An electron in a layer with a Coulomb-like wall potential and an electric field: local-energy bounds

In effective atomic units, H = −½ d²/dz² − 0.5/z + 10z acts in the 1D continuum region 0 < z < 1, with ψ = 0 on both walls. The electric force is 10, towards the left wall. Bound E, the lowest level, from both sides.

Bounds, including intermediate ones, are rounded outwards (lower ones down, upper ones up). Gaps and shortfalls come from the printed numbers.

The term 10z is at least 0. Removing the wall at z = 1 lowers every level, to the Coulomb level n = 1, so E ≥ −0.5²/(2·1²) = −0.1250. A share 0.16 of the kinetic energy holds −0.5/z above its level n = 1, −0.125/0.16. The other 0.84 sees the empty cavity, whose lowest level exceeds 4.934, so E ≥ 0.84·4.934 − 0.125/0.16 ≥ 3.363. The tangent 0.5/z ≤ (3/32)/z² + 2/3 turns the empty cavity's Bessel order 1/2 into 1/4. That function's first positive zero exceeds 2.78, so E ≥ 2.78²/2 − 2/3 ≥ 3.197.

Put z = x and write ψ = f(x). On 0 < x < 1,
  Hf = [−x f″ − (1 − 20x²)f]/(2x).
The boundary conditions are f(0) = 0 and f(1) = 0. If f > 0 inside, E lies between the extremes of the local energy e = Hf/f (Barta). For e to stay finite, f needs f″(0) = −f′(0) and f″(1) = 0.

For f = a₀ + a₁x + a₂x² + a₃x³ + a₄x⁴ that means a₀ = 0, a₁ + 2a₂ = 0, a₀ + a₁ + a₂ + a₃ + a₄ = 0 and a₂ + 3a₃ + 6a₄ = 0, so f = 6x − 3x² − 7x³ + 4x⁴ = x(1 − x)(6 + 3x − 4x²). Then e = (45 + 124x + 60x² − 80x³)/(12 + 6x − 8x²), which is least at x = 0 and greatest at x = 1, so 3.75 ≤ E ≤ 14.9.

Degree 5 allows:
  f = x(1 − x)(2 + x − 4x² + 2x³) = 2x − x² − 5x³ + 6x⁴ − 2x⁵,
  f′ = 2 − 2x − 15x² + 24x³ − 10x⁴,
  f″ = −2 − 30x + 72x² − 40x³,
  2x·Hf = 31x² − 27x³ + 14x⁴ − 98x⁵ + 120x⁶ − 40x⁷,
  e = (31 + 4x + 18x² − 80x³ + 40x⁴)/(4 + 2x − 8x² + 4x³).
Expand both polynomials in x^j(1 − x)^(4 − j):
j | numerator | denominator | ratio
0 | 31 | 4 | 7.75
1 | 128 | 18 | 7.11
2 | 216 | 22 | 9.82
3 | 92 | 10 | 9.20
4 | 13 | 2 | 6.50
The denominators are positive, so f has no other zero and e is a weighted mean of the ratios. Rows 4 and 2 prove 6.50 ≤ E ≤ 9.82. Subdivision sharpens that to 6.50 ≤ E ≤ 8.75, with e least at x = 1.

Degree 9 does better:
  f = x(1 − x)(38 + 19x − 83x² + 12x³ + 91x⁴ − 87x⁵ + 32x⁶ − 4x⁷) = 38x − 19x² − 102x³ + 95x⁴ + 79x⁵ − 178x⁶ + 119x⁷ − 36x⁸ + 4x⁹,
  f′ = 38 − 38x − 306x² + 380x³ + 395x⁴ − 1068x⁵ + 833x⁶ − 288x⁷ + 36x⁸,
  f″ = −38 − 612x + 1140x² + 1580x³ − 5340x⁴ + 4998x⁵ − 2016x⁶ + 288x⁷,
  2x·Hf = 631x² − 278x³ − 2055x⁴ + 3221x⁵ − 2920x⁶ + 3477x⁷ − 3812x⁸ + 2376x⁹ − 720x¹⁰ + 80x¹¹,
  e = (631 + 353x − 1702x² + 1519x³ − 1401x⁴ + 2076x⁵ − 1736x⁶ + 640x⁷ − 80x⁸)/(76 + 38x − 166x² + 24x³ + 182x⁴ − 174x⁵ + 64x⁶ − 8x⁷).
Expand both polynomials in x^j(1 − x)^(8 − j):
j | numerator | denominator | ratio
0 | 631 | 76 | 8.3026
1 | 5401 | 646 | 8.3607
2 | 18437 | 2228 | 8.2751
3 | 34056 | 4082 | 8.3430
4 | 37189 | 4462 | 8.3346
5 | 25313 | 3060 | 8.2722
6 | 10827 | 1310 | 8.2649
7 | 2694 | 324 | 8.3148
8 | 300 | 36 | 8.3333
Rows 6 and 1, rounded outwards, prove 8.2648 ≤ E ≤ 8.3607. Subdivision sharpens that to 8.2939 ≤ E ≤ 8.3334, with e least near x = 0.74.

The next level is Δ ≈ 14.9 higher. Polynomials fitted to flatten e about a numerical solution's energy, checked exactly, give:
degree | lower | upper | gap/Δ | seconds
6 | 8.04 | 8.72 | 0.046 | 0.008
8 | 8.299 | 8.324 | 0.0017 | 0.01
10 | 8.3113 | 8.3132 | 1.3e-4 | 0.02
12 | 8.312255 | 8.312288 | 2.2e-6 | 0.02
15 | 8.312271332 | 8.312271409 | 5.2e-9 | 0.02

At E ≈ 8.312 the eigenfunction's series begins x − 0.5x² − 2.69x³ + 2.58x⁴ + 1.60x⁵, and f/38 begins x − 0.5x² − 2.68x³ + 2.5x⁴ + 2.08x⁵. The printed f of degree 9 has ⟨z⟩ ≈ 0.4405, against 0.4406 for the eigenfunction (both uncertified). Its bounds are 0.0027 Δ apart, while its mean energy is only 3.0e-7 Δ above E (from unrounded values). The comparison bounds fall short of the best upper bound by 0.57 Δ (free atom), 0.33 Δ (shared kinetic energy) and 0.34 Δ (inverse-square tangent).

Local-energy bounds on the same level as the outer wall moves:
outer wall's z | lower | upper
0.7 | 11.674 | 11.675
0.9 | 8.940 | 8.941
1 | 8.312 | 8.313
1.3 | 7.576 | 7.577